Free energy of the hard-core lattice gas on the stacked checkerboard lattice

The infinite stacked checkerboard lattice has sites A and B in each cell (x,y,z). The bonds are A–A(1,0,0), A–A(0,0,1), A–B, A–B(1,0,0), A–B(0,−1,0), A–B(1,−1,0), B–B(0,1,0), B–B(0,0,1) and their translates, where a bare letter means cell 0. Each site holds n = 0 or 1 particles. The Boltzmann weight has a factor (1 − nᵢnⱼ) for each bond and (1/2)^nᵢ for each site. Z sums these weights on a box of N sites with free boundaries. Bound p = lim (ln Z)/N, which is −βf per site.

Bounds are rounded outwards (lower ones down, upper ones up). Gaps and percentages come from the printed numbers.

Label sublattices by y + z mod 2, and give the states 0, 1 independent probabilities (1, 0) on A and B₀; (2/3, 1/3) on B₁, which breaks no exclusion. By Gibbs–Bogoliubov, p is at least any state's entropy plus its mean log weight, here 0.1591 + (1/12) ln(1/2), so p ≥ 0.1013.

Order the sites by z, then y, then x, then letter, and write the weight as a product of one factor W per site, which depends on that site and on a few earlier ones, its shield. Summing over the last site turns its W into a number R(shield), and so on backwards, so each site multiplies Z by between min R and max R. Moving a positive factor from some sites in one W to their translates in another leaves p unchanged, and can make R more even. Each site is numbered 0, and its shield 1, 2, … is the first k of its list.
A: A(−1,0,0), B(1,−1,0), B(0,−1,0), A(0,0,−1), B(2,−1,0), B(1,0,−1), A(1,0,−1), B(0,0,−1), A(0,1,−1), B(−1,0,0), A(1,1,−1), B(3,−1,0), B(1,1,−1), B(0,1,−1)
B: A, A(−1,0,0), B(0,−1,0), B(0,0,−1), B(−1,0,0), B(0,1,−1), A(0,1,−1), A(−1,1,−1), B(1,−1,0), B(−2,0,0), A(0,2,−1), B(1,1,−1), A(−1,2,−1), B(0,2,−1)
States that break an exclusion within the shield cannot occur, and are left out.

With nothing moved, only the sites that interact with site 0 matter.
A: With the exclusion already obeyed on 1–3, W = (1 − n₀n₁)(1 − n₀n₂)(1 − n₀n₃)(1 − n₀n₄) · (1/2)^n₀, so R(0000) = 1 + 1/2 = 3/2, and otherwise R = 1.
B: With the exclusion already obeyed on 1–2, 1–3 and 2–3, W = (1 − n₀n₁)(1 − n₀n₂)(1 − n₀n₃)(1 − n₀n₄) · (1/2)^n₀, so R(0000) = 1 + 1/2 = 3/2, and otherwise R = 1.
Hence 1 × 1 ≤ e^(2p) ≤ 3/2 × 3/2, and 0.000 ≤ p ≤ 0.406.

At k = 4, move factors from 1 of A to 0 of A; 1 of B to 0 of A; 2 of B to 0 of A; 3 of B to 0 of B and 4 of B to 0 of B.
A: With the exclusion already obeyed on 1–3, W = (1 − n₀n₁)(1 − n₀n₂)(1 − n₀n₃)(1 − n₀n₄) · (1/2)^n₀ · (4/5)^(n₀ − n₁) · (6/7)^(2n₀), so R(0000) = 1 + 72/245 = 317/245, R(1000) = R(1001) = R(1100) = R(1101) = 5/4, and otherwise R = 1.
B: With the exclusion already obeyed on 1–2, 1–3 and 2–3, W = (1 − n₀n₁)(1 − n₀n₂)(1 − n₀n₃)(1 − n₀n₄) · (1/2)^n₀ · (7/6)^(−2n₀ + n₁ + n₂ + n₃ + n₄), so R(0000) = 1 + 18/49 = 67/49, R(0011) = R(0101) = R(1001) = 49/36, and otherwise R = 7/6.
Hence 1 × 7/6 ≤ e^(2p) ≤ 317/245 × 67/49, and 0.077 ≤ p ≤ 0.286.

Next, arbitrary moved factors are optimized for each side separately, the lower one by a local search. The upper bound is then the Markov entropy decomposition, which replaces the entropy per site by that of a site given its shield. Gaps are relative to Δ ≈ 0.212, the midpoint of the best bounds.
k | shield states | p ≥ | p ≤ | gap/Δ | time
4 | 20 | 0.201 | 0.241 | 19% | 0.1 s
5 | 38 | 0.201 | 0.232 | 15% | 0.1 s
6 | 57 | 0.201 | 0.232 | 15% | 0.1 s
7 | 76 | 0.201 | 0.231 | 14% | 0.2 s
8 | 119 | 0.201 | 0.219 | 8.5% | 0.1 s
10 | 320 | 0.204 | 0.218 | 6.6% | 0.5 s
12 | 912 | 0.206 | 0.217 | 5.2% | 0.7 s
14 | 1,848 | 0.2073 | 0.2163 | 4.2% | 2 s

Adding B(0,0,−1) for A and A(−1,1,−1) for B at k = 8 divides the gap by 1.7, while adding B(1,0,−1) for A and B(0,1,−1) for B at k = 6 doesn't change it to the digits shown. The Bethe approximation, 0.2185, lies 1.0% of Δ above the best upper bound. At k = 10, the upper bound is 0.406 with nothing moved, 0.241 with one-site factors, 0.219 with pairs and 0.218 with triples, as with all factors.

The local distribution that attains the k = 14 upper bound has, uncertified, ⟨nᵢ⟩ = 0.124, against 0.083 in the product state. With the weight (1/2)^(nᵢ) changed to w^(nᵢ), the bounds on p are these.
w | product state ≥ | k = 10 ≥ | k = 10 ≤
1/5 | 0.045 | 0.1183 | 0.1218
1/3 | 0.071 | 0.1627 | 0.1703
2/5 | 0.084 | 0.1808 | 0.1905
1/2 | 0.101 | 0.204 | 0.218
3/5 | 0.117 | 0.225 | 0.241
2/3 | 0.127 | 0.237 | 0.256
4/5 | 0.146 | 0.259 | 0.282